Handy–Bessis bounds for the potential 1/r − 5r + r² (four dimensions, ℓ = 1)

A particle in four dimensions has H = p² + V(r), with V = 1/r − 5r + r² and ħ = 2m = 1. Its angular momentum is ℓ = 1. Bound the lowest level of this sector, E₀.

Bounds, including derived ones, are rounded outwards (lower ones down, upper ones up). Widths and widening factors come from the printed numbers.

The reduced radial function u obeys −u″ + Uu = Eu, with U = 3.75r⁻² + r⁻¹ − 5r + r², and vanishes at the origin like r^(5/2). The lowest state has no node, so μₜ = ∫rᵗ Gu dr, with G = r^(5/2), are the moments of a positive measure. For a test function Gh, (H − E)Gh = GR with
  R = −h″ − 5r⁻¹h′ + (r² − 5r + r⁻¹ − E)h.
At E = E₀, ∫GRu dr = 0. Taking h = rᵗ gives
  μₜ₊₂ − 5μₜ₊₁ − Eμₜ + μₜ₋₁ − t(t + 4)μₜ₋₂ = 0
With μ₀ = 1, in terms of E, μ₁ and μ₋₁,
  μ₂ = E + 5μ₁ − μ₋₁
  μ₃ = −1 + 5E + 25μ₁ + Eμ₁
  μ₄ = 7 + 25E + E² + 124μ₁ + 10Eμ₁ − Eμ₋₁
  μ₅ = 35 + 123E + 10E² + 636μ₁ + 75Eμ₁ + E²μ₁ + μ₋₁ − 5Eμ₋₁

Their Hankel matrix must be positive, also when weighted by r⁻¹. For instance,
  μ₂ − μ₁² = E + 5μ₁ − μ₋₁ − μ₁² ≥ 0
  μ₁μ₃ − μ₂² = −E² − μ₁ − 5Eμ₁ + 2Eμ₋₁ + Eμ₁² + 10μ₁μ₋₁ − μ₋₁² ≥ 0
Where that fails, some h has R > 0, which the integral above forbids at E₀. At E = −4.7,
  h = r² − 9.5r + 23.2
  h′ = 2r − 9.5
  h″ = 2
  R = r⁴ − 14.5r³ + 75.4r² − 159.65r + 87.54 + 70.7r⁻¹
R is positive for r > 0, with minimum 0.060 at r ≈ 2.76. As h > 0 too, the local energy E + R/h exceeds E, and E₀ > −4.7 (Barta).
At E = −3.6,
  h = r⁴ − 15r³ + 78r² − 152r + 63
  h′ = 4r³ − 45r² + 156r − 152
  h″ = 12r² − 90r + 156
  R = r⁶ − 20r⁵ + 156.6r⁴ − 595r³ + 1056.8r² − 469.2r − 861.2 + 823r⁻¹
R is positive for r > 0, with minimum 0.43 at r ≈ 3.61. Here h changes sign at r ≈ 0.558 and 4.14. Kept only where h < 0, so that hR < 0, the test function is a trial state of energy below E, so E₀ < −3.6.
The table has the best bounds found as more moments are used, each with an exactly checked h. Diagonalization guides the search for E. The interval's width is relative to the first excitation energy in this sector, E₁ − E₀ ≈ 2.35.

moments up to | matrix size | E₀ | width | seconds
r² | 2 | ≥ −5.9 | — | 0.02
r⁴ | 3 | ≥ −4.67 | — | 0.02
r⁶ | 4 | [−4.67, −3.74] | 0.40 | 0.03
r⁸ | 5 | [−4.29, −3.90] | 0.17 | 0.04
r¹⁰ | 6 | [−4.227, −4.12] | 0.046 | 0.06
r¹² | 7 | [−4.196, −4.170] | 0.011 | 0.06
r¹⁴ | 8 | [−4.1815, −4.1753] | 0.0026 | 0.08
r¹⁶ | 9 | [−4.1814, −4.17957] | 7.8×10⁻⁴ | 0.1
r²⁰ | 11 | [−4.17998, −4.179879] | 4.3×10⁻⁵ | 0.2
r²⁴ | 13 | [−4.1799257, −4.1799218] | 1.7×10⁻⁶ | 0.2
r²⁸ | 15 | [−4.17992485, −4.17992463] | 9.4×10⁻⁸ | 0.3

With moments up to r¹⁰: leaving out the matrix weighted by r⁻¹ widens the interval to [−4.36, 1.1], by a factor of 51. Any positive factor may multiply both the measure and the test function, which changes the recursion. With moments up to r¹⁰, and factors scaled to the diagonalized state's size:

factor | E₀ | width
exp(−0.4r) | [−4.24, −4.163] | 0.033
exp(−r) | [−4.192, −4.130] | 0.026
exp(−3r) | [−4.24, −4.143] | 0.041
exp(−0.07r²) | [−4.201, −4.173] | 0.012
exp(−0.2r²) | [−4.1814, −4.1781] | 0.0014
exp(−0.5r²) | ≤ −4.1761 | —

With the factor exp(−0.2r²),
  R = −h″ + (0.8r − 5r⁻¹)h′ + (0.84r² − 5r + 2.4 + r⁻¹ − E)h
  0.84μₜ₊₂ − 5μₜ₊₁ + [0.8(t + 3) − E]μₜ + μₜ₋₁ − t(t + 4)μₜ₋₂ = 0
At E = −4.2,
  h = r⁶ − 70r⁴ + 160r³ + 460r² − 500r + 1290
  h′ = 6r⁵ − 280r³ + 480r² + 920r − 500
  h″ = 30r⁴ − 840r² + 960r + 920
  R = 0.84r⁸ − 5r⁷ − 47.4r⁶ + 485.4r⁵ − 1159.6r⁴ − 1350r³ + 9755.6r² − 13050r + 2494 + 3790r⁻¹
R is positive for r > 0, with minimum 2.6 at r ≈ 2.92. Also h > 0, so E₀ > −4.2.
At E = −4.166,
  h = r⁶ − 21r⁵ + 163r⁴ − 570r³ + 960r² − 1038r + 220
  h′ = 6r⁵ − 105r⁴ + 652r³ − 1710r² + 1920r − 1038
  h″ = 30r⁴ − 420r³ + 1956r² − 3420r + 1920
  R = 0.84r⁸ − 22.64r⁷ + 253.286r⁶ − 1514.686r⁵ + 5167.258r⁴ − 9674.54r³ + 7428.16r² + 4184.092r − 11113.48 + 5410r⁻¹
R is positive for r > 0, with minimum 0.28 at r ≈ 2.52. Here h changes sign at r ≈ 0.269 and 5.88, so E₀ < −4.166.

moments up to | E₀ with this factor | width | seconds
r² | ≥ −4.8 | — | 0.02
r⁴ | [−4.60, −3.85] | 0.32 | 0.03
r⁶ | [−4.24, −4.07] | 0.072 | 0.04
r⁸ | [−4.194, −4.170] | 0.010 | 0.04
r¹⁰ | [−4.1814, −4.1781] | 0.0014 | 0.06
r¹² | [−4.18016, −4.17972] | 1.9×10⁻⁴ | 0.06
r¹⁴ | [−4.179950, −4.179898] | 2.2×10⁻⁵ | 0.08
r¹⁶ | [−4.1799280, −4.1799218] | 2.6×10⁻⁶ | 0.09
r²⁰ | [−4.17992483, −4.17992475] | 3.4×10⁻⁸ | 0.1

Let E* be the lowest level for ℓ = 2. With test functions r^(7/2) exp(−0.2r²) h,
  R = −h″ + (0.8r − 7r⁻¹)h′ + (0.84r² − 5r + 3.2 + r⁻¹ − E)h
  0.84μₜ₊₂ − 5μₜ₊₁ + [0.8(t + 4) − E]μₜ + μₜ₋₁ − t(t + 6)μₜ₋₂ = 0
  μ₂ = (−80 + 25E + 125μ₁ − 25μ₋₁)/21
  μ₃ = (−10525 + 3125E + 13525μ₁ + 525Eμ₁ + 550μ₋₁)/441
  μ₄ = (−937625 + 285625E + 13125E² + 1364600μ₁ + 131250Eμ₁ + 131750μ₋₁ − 13125Eμ₋₁)/9261
At E = −3.51,
  h = r⁴ − 12.6r³ + 50r² − 67.7r + 59
  h′ = 4r³ − 37.8r² + 100r − 67.7
  h″ = 12r² − 75.6r + 100
  R = 0.84r⁶ − 15.584r⁵ + 114.91r⁴ − 420.654r³ + 750.96r² − 413.227r − 471.81 + 532.9r⁻¹
R is positive for r > 0, with minimum 0.22 at r ≈ 3.13. Also h > 0, so E* > −3.51.
At E = −3.481,
  h = r⁶ − 19.2r⁵ + 138r⁴ − 458.7r³ + 776r² − 860r + 123
  h′ = 6r⁵ − 96r⁴ + 552r³ − 1376.1r² + 1552r − 860
  h″ = 30r⁴ − 384r³ + 1656r² − 2752.2r + 1552
  R = 0.84r⁸ − 21.128r⁷ + 223.401r⁶ − 1279.3832r⁵ + 4217.718r⁴ − 7573.8547r³ + 4850.676r² + 6112.24r − 12454.237 + 6143r⁻¹
R is positive for r > 0, with minimum 0.44 at r ≈ 2.74. Here h changes sign at r ≈ 0.165 and 5.93, so E* < −3.481.
Moments up to r²⁰ put E* in [−3.48533367, −3.48533359], and E* − E₀ in [0.69459108, 0.69459124].